Deep tunnelling of CF₃ in (trifluoromethoxy)benzene

The CF₃ group of (trifluoromethoxy)benzene (SMILES FC(F)(F)Oc1ccccc1), with the dihedral C–C–O–C near 30°, turns about its C–O bond. In cm⁻¹, on 2π-periodic functions,

H = −0.297 d²/dφ² + V, V = 742(1 − cos 3φ)/2 − 114(1 − cos 6φ)/2.

V was fitted to MP2/def2-TZVP energies along a relaxed scan, and F = 0.297 comes from the reduced moment of inertia; the rounded numbers define H.

The ground state, of energy E₀, has period 2π/3. The lowest level whose state gains a phase exp(2πi/3) over that angle lies higher by δ. Bound δ without subtracting two energies. All claims are about this model, not about experiment.

Bounds on E₀, δ and the integrals M and R are rounded outwards (lower ones down, upper ones up), but the tabulated q± and ψ± to the nearest. Ratios, percentages and bounds on δ come from the printed numbers.

Put θ = 3φ, let ψ be the ground state, and write M = ∫ψ² dθ and R = ∫ψ⁻² dθ over one period. Write the other state as fψ, with f(θ + 2π) = exp(2πi/3)f(θ). Then δ = min 2.673∫ψ²|f′|²/∫ψ²|f|². Over any period f changes by √3|f|, so by Cauchy–Schwarz 3|f|² ≤ R∫ψ²|f′|², and δ ≥ 8.019/(MR). Since 4·114 < 742, V rises all the way from θ = 0 to π, and ψ falls. Now try f = 1 + (exp(2πi/3) − 1)t, with t(θ) = R⁻¹∫₀^θ ψ⁻². It has |f|² = 1 − 3t(1 − t), and ψ²t ≤ θ/R up to π, so ∫ψ²|f|² ≥ M − 3π²/R and δ ≤ 8.019/(MR − 3π²).

A rough E₀ is enough. With c = cos θ, exp(5.2c) has local energy 184.7221 − 357.1004c + 186.2779c² ≥ 13.57, which is Barta's lower bound. The state cos^22(θ/2) has ⟨c⟩ = 22/23 and energy 2.673·22²/172 + 742/46 − 114·45/(23·24) ≈ 7.522 + 16.130 − 9.293. So 13.57 ≤ E₀ ≤ 14.36.

Start at the barrier top with ψ = 1, ψ′ = 0, and follow ψ″ = qψ, q = (V − E₀)/2.673, into the well. By Sturm's comparison a larger q makes ψ larger. On 6 steps of 30°, use q₊ = (max V − 13.57)/2.673 or q₋ = (min V − 14.36)/2.673, with values of ψ± at each step's end:

θ | V | q₋ | q₊ | ψ₋ | ψ₊
180° to 150° | 742.0 to 663.8 | 243.0 | 272.5 | 1750 | 2840
150° to 120° | 663.8 to 471.0 | 170.8 | 243.3 | 1800000 | 1.03×10⁷
120° to 90° | 471.0 to 257.0 | 90.77 | 171.1 | 3.13×10⁸ | 1.06×10¹⁰
90° to 60° | 257.0 to 100.0 | 32.04 | 91.07 | 8.14×10⁹ | 1.86×10¹²
60° to 30° | 100.0 to 21.2 | 2.561 | 32.33 | 3.82×10¹⁰ | 4.90×10¹³
30° to 0° | 21.2 to 0.0 | −5.372 | 2.856 | held | 2.35×10¹⁴

The first entries are cosh(15.59π/6) and cosh(16.51π/6). ψ₋ is held constant from the step on which it would turn down, since the true ψ keeps rising. Integrating exactly, M ≤ 2∫ψ₊² ≤ 2.21×10²⁸ and R ≤ 2∫ψ₋⁻² ≤ 0.1284, which already proves δ ≥ 2.82×10⁻²⁷ cm⁻¹. The table refines the steps, and its starred rows use 14.3566 ≤ E₀ ≤ 14.3567, from 17 plane waves and a Schur complement.

steps | M | R | δ | upper/lower | time
6 | [2.12×10²¹, 2.21×10²⁸] | [0.1211, 0.1284] | [2.82×10⁻²⁷, 3.13×10⁻²⁰] | 1.1×10⁷ | 1 ms
20 | [8.44×10²³, 1.13×10²⁶] | [0.12115, 0.12185] | [5.82×10⁻²⁵, 7.85×10⁻²³] | 130 | 3 ms
100 | [5.78×10²⁴, 1.69×10²⁵] | [0.12118, 0.12130] | [3.91×10⁻²⁴, 1.15×10⁻²³] | 2.9 | 7 ms
500 | [8.47×10²⁴, 1.16×10²⁵] | [0.121194, 0.121271] | [5.70×10⁻²⁴, 7.82×10⁻²⁴] | 1.37 | 30 ms
2500 | [9.15×10²⁴, 1.07×10²⁵] | [0.121198, 0.121267] | [6.18×10⁻²⁴, 7.24×10⁻²⁴] | 1.17 | 200 ms
2500* | [9.15×10²⁴, 9.52×10²⁴] | [0.1212638, 0.1212658] | [6.94×10⁻²⁴, 7.23×10⁻²⁴] | 1.042 | 200 ms
20000* | [9.310×10²⁴, 9.356×10²⁴] | [0.12126464, 0.12126490] | [7.067×10⁻²⁴, 7.103×10⁻²⁴] | 1.0051 | 1.4 s

At 2500 steps the rough E₀ accounts for 74% of ln(upper/lower). In the end E₀ is known to 0.0001 cm⁻¹ and δ to 3.6×10⁻²⁶, or 0.51% of itself; subtraction would need both levels to 28 digits (uncertified, it gives 7.0852×10⁻²⁴). Half a tunnelling period of the CF₃ group in (trifluoromethoxy)benzene is about 2.4×10¹² s. Mathieu's deep-well formula 16.038·√(2/π)·s^(3/4)·exp(−4√s), with s = 742/2.673 ≈ 277.591 and the term −114(1 − cos 6φ)/2 ignored, gives 9.92×10⁻²⁷, or 0.00140 times the lower bound.

Gaps and ratios use the printed bounds unless stated. Intermediate decimals and uncertified values are each rounded from full precision. The final bounds are the row with 20000 steps, and the worked staircase is the first row.